Bounds from concavity in the spinless t–V model on a branched chain with six sites per cell at n = 5/12

Spinless fermions move on an infinite one-dimensional lattice with sites A, B, C, D, E and F in each cell. Each cell's bonds, with the far end's cell offset in brackets, are of four types:
  α: A–E, B–D
  β: A–F, B–C
  γ: C–F
  δ: B–A(1)
Coordination numbers are 3 for A and B, 2 for C and F, and 1 for D and E.

  H = Σ_bonds [−t T_ij + V n_i n_j],

with T_ij = c†_i c_j + h.c. and n_i = c†_i c_i. Here t = 1 and V = 6. There are n = 5/12 fermions per site, or 5/2 per cell, and e is the ground-state energy per site. What do energy bounds at other values of V prove about w = ⟨∂H/∂V⟩ per site, in any ground state at V = 6?

Bounds on e and w are rounded outwards (lower ones down, upper ones up). Gaps come from the printed numbers.

Here w = (1/3)⟨n_i n_j on α bonds⟩ + (1/3)⟨n_i n_j on β bonds⟩ + (1/6)⟨n_i n_j on γ bonds⟩ + (1/6)⟨n_i n_j on δ bonds⟩, averaged over equivalent terms. The ground state at V = 6 is a trial state at any other V, so e(V) ≤ e(6) + (V − 6)w. A lower bound at a larger V therefore limits w from below, and one at a smaller V from above.

Lower bounds come from Anderson's argument. In a symmetry-averaged state equivalent terms have equal means, so one cell of H − μ Σ n_i has the same mean as any cluster operator h with the same total coefficient for each type of term. That mean is at least the lowest level of h over all particle numbers. The equivalent sites are A ~ B, C ~ F and D ~ E. The coefficients are optimized on the sites B0 C0 D0 F0 A1 E1, and then on B0 C0 D0 F0 A1 B1 C1 D1 E1 F1 A2 E2 F2, in 3 s a point. Sites are named by position, so B1 is site B of cell 1. Upper bounds are from matrix-product states of bond dimension up to 56. The gap between the two is given relative to the energy that the upper bound gains over uncorrelated sites, filled at random.

At V = 6, with sites numbered from 1 as listed, the coefficients on six sites, at μ = 0.44, round to
  h = −1.96 T_13 − 0.04 T_56 − 2 T_12 − T_24 − T_15 + 8.87 n_1 n_3 + 3.13 n_5 n_6 + 12 n_1 n_2 + 6 n_2 n_4 + 6 n_1 n_5 − 0.16 n_1 − 0.72 n_5 − 0.8 n_2 − 0.08 n_4 − 0.77 n_3 − 0.11 n_6.
With 0, 1, 2, … fermions the lowest levels are about 0.00, −3.537, −3.573, −3.569, −0.53, 6.00, 33.36. The proved minimum gives e ≥ [−3.5730 + 0.44 × 2.5]/6 ≥ −0.4122. A separate certificate, not shown, has less rounded coefficients, and its own minimum over all particle numbers gives −0.4118.

At V = 12, the coefficients on six sites, at μ = 0.56, round to
  h = −1.95 T_13 − 0.05 T_56 − 2 T_12 − T_24 − T_15 + 16.93 n_1 n_3 + 7.07 n_5 n_6 + 24 n_1 n_2 + 12 n_2 n_4 + 12 n_1 n_5 − 0.38 n_1 − 0.74 n_5 − 0.9 n_2 − 0.22 n_4 − 1.02 n_3 − 0.1 n_6.
The levels are about 0.00, −3.712, −3.715, −3.717, 3.29, 15.73, 68.64. The proved minimum gives e ≥ [−3.7175 + 0.56 × 2.5]/6 ≥ −0.3863. A separate certificate with less rounded coefficients gives −0.3861.

The table's other lower bounds, including all those on 13 sites, come from separate certificates that are not shown. Unless stated otherwise, what follows uses the better lower bound in each row.
V | lower bound, 6 sites | lower bound, 13 sites | upper bound | uncorrelated sites | gap
0 | −0.6122 | −0.5889 | – | – | –
1.5 | −0.5057 | −0.4800 | – | – | –
3 | −0.4529 | −0.4300 | −0.4235 | 0.5208 | 0.69%
4.5 | −0.4269 | −0.4045 | – | – | –
6 | −0.4118 | −0.3895 | −0.3837 | 1.0417 | 0.41%
9 | −0.3951 | −0.3728 | – | – | –
12 | −0.3861 | −0.3638 | −0.3588 | 2.0833 | 0.20%
18 | −0.3767 | −0.3542 | – | – | –
24 | −0.3719 | −0.3493 | – | – | –

The chords from V = 6 are:
  to 0: w ≤ (−0.3837 + 0.5889)/6 ≤ 0.035
  to 1.5: w ≤ (−0.3837 + 0.4800)/4.5 ≤ 0.022
  to 3: w ≤ (−0.3837 + 0.4300)/3 ≤ 0.016
  to 4.5: w ≤ (−0.3837 + 0.4045)/1.5 ≤ 0.014
  to 9: w ≥ (−0.3728 + 0.3837)/3 ≥ 0.003
  to 12: w ≥ (−0.3638 + 0.3837)/6 ≥ 0.003
  to 18: w ≥ (−0.3542 + 0.3837)/12 ≥ 0.002
  to 24: w ≥ (−0.3493 + 0.3837)/18 ≥ 0.001
So 0.003 ≤ w ≤ 0.014, from V = 9 and 4.5. The trial state has 0.008 (uncertified). With six sites the range is 0.000 to 0.024.

At V = 3 the best chords go to 4.5 and 1.5: w ≥ (−0.4045 + 0.4235)/1.5 ≥ 0.012 and w ≤ (−0.4235 + 0.4800)/1.5 ≤ 0.038, against 0.023 in the trial state.
At V = 12 the best chords go to 24 and 9: w ≥ (−0.3493 + 0.3588)/12 ≥ 0.000 and w ≤ (−0.3588 + 0.3728)/3 ≤ 0.005, against 0.002 in the trial state.
Thus w falls by at least 0.007 from V = 3 to 12. Concavity also fills in the table: e(7.5) is at least the average of −0.3895 and −0.3728, so at least −0.3812, and at most −0.3837 + 1.5 × (0.014) ≤ −0.3627.